A ring of 23 squares around 1/2 of a flux quantum

· · A B · ·
· · C D E ·
F G H ○ I J
K L M N O P
Q R S T U V
W · · · · ·

A flux f = 1/2 threads the hole ○, and the lettered unit squares are field-free, with Neumann walls. Bound the lowest eigenvalue λ₁ of the continuum magnetic Laplacian.

Bounds, including those on the difference between two levels, are rounded outwards (lower ones down, upper ones up). Gaps and that difference come from the printed bounds.

For an upper bound, let ψ have constant modulus, and let its phase change only across the strips from the hole to the outside: BD, IJ and NT of length 2; FGH of length 3. They add like resistors, to Σ1/length = 11/6, so λ₁ ≤ π²/(23×11/6) ≤ 0.235.

From below, split ψ into its means on the squares and a remainder, which costs at least π². That gives 1/λ₁ ≤ 1/a + 1/π², where a is the lowest level of the squares' graph Laplacian, with the phase π on MN and ST. Less 0.0426, that matrix has these Gaussian pivots:

square | neighbours | diagonal | pivot
A | B C | 1.9574 | 1.957
B | A D | 1.9574 | 1.447
C | A D H | 2.9574 | 2.266
D | B C E | 2.9574 | 1.458
E | D I | 1.9574 | 1.272
F | G K | 1.9574 | 1.957
G | F H L | 2.9574 | 2.447
H | C G M | 2.9574 | 1.731
I | E J O | 2.9574 | 2.111
J | I P | 1.9574 | 1.484
K | F L Q | 2.9574 | 2.314
L | G K M R | 3.9574 | 2.762
M | H L N S | 3.9574 | 2.727
N | M O T | 2.9574 | 2.591
O | I N P U | 3.9574 | 2.977
P | J O V | 2.9574 | 1.701
Q | K R W | 2.9574 | 2.377
R | L Q S | 2.9574 | 1.833
S | M R T | 2.9574 | 1.651
T | N S U | 2.9574 | 1.612
U | O T V | 2.9574 | 1.641
V | P U | 1.9574 | 0.307
W | Q | 0.9574 | 7.4×10⁻⁵

All 23 are positive, so a > 0.0426 and λ₁ ≥ 0.0424. On Crouzeix–Raviart triangles of diameter h:

h | edges | Liu's bound | linear Ritz | gap/Ritz | time
1 | 152 | 0.0488 | 0.0661 | 26% | 20 ms
1/2 | 580 | 0.0532 | 0.0602 | 12% | 40 ms
1/4 | 2264 | 0.0551 | 0.0580 | 5.0% | 90 ms
1/8 | 8944 | 0.0559 | 0.0571 | 2.1% | 0.4 s

Given Liu's bound on a higher level, Lehmann–Goerisch with quartic elements encloses two.

f | graph bound | given | λ₁ | λ₂ | strips' bound
1/10 | 0.00267 | λ₃ ≥ 0.333 | 0.003490 to 0.003491 | 0.2166 to 0.2168 | 6π²/6325 ≤ 0.00937
1/5 | 0.0103 | λ₃ ≥ 0.341 | 0.01363 to 0.01364 | 0.1951 to 0.1952 | 24π²/6325 ≤ 0.0375
3/10 | 0.0222 | λ₃ ≥ 0.348 | 0.02920 to 0.02921 | 0.1678 to 0.1679 | 54π²/6325 ≤ 0.0843
2/5 | 0.0354 | λ₃ ≥ 0.353 | 0.04687 to 0.04688 | 0.1417 to 0.1418 | 96π²/6325 ≤ 0.150
9/20 | 0.0404 | λ₃ ≥ 0.354 | 0.05376 to 0.05377 | 0.1326 to 0.1327 | 243π²/12650 ≤ 0.190
1/2 | 0.0424 | λ₃ ≥ 0.354 | 0.05651 to 0.05652 | 0.1291 to 0.1292 | 6π²/253 ≤ 0.235

At f = 1/2 they avoid crossing by 0.0725 to 0.0727, and the lower quartic state has these probabilities, in percent and uncertified:

  ·   · 1.0 0.6   ·   ·
  ·   · 1.7 0.4 0.2   ·
7.1 5.8 4.0   ○ 1.4 2.1
7.7 6.8 5.6 4.5 3.4 3.1
8.4 7.5 6.3 5.1 4.3 3.9
9.1   ·   ·   ·   ·   ·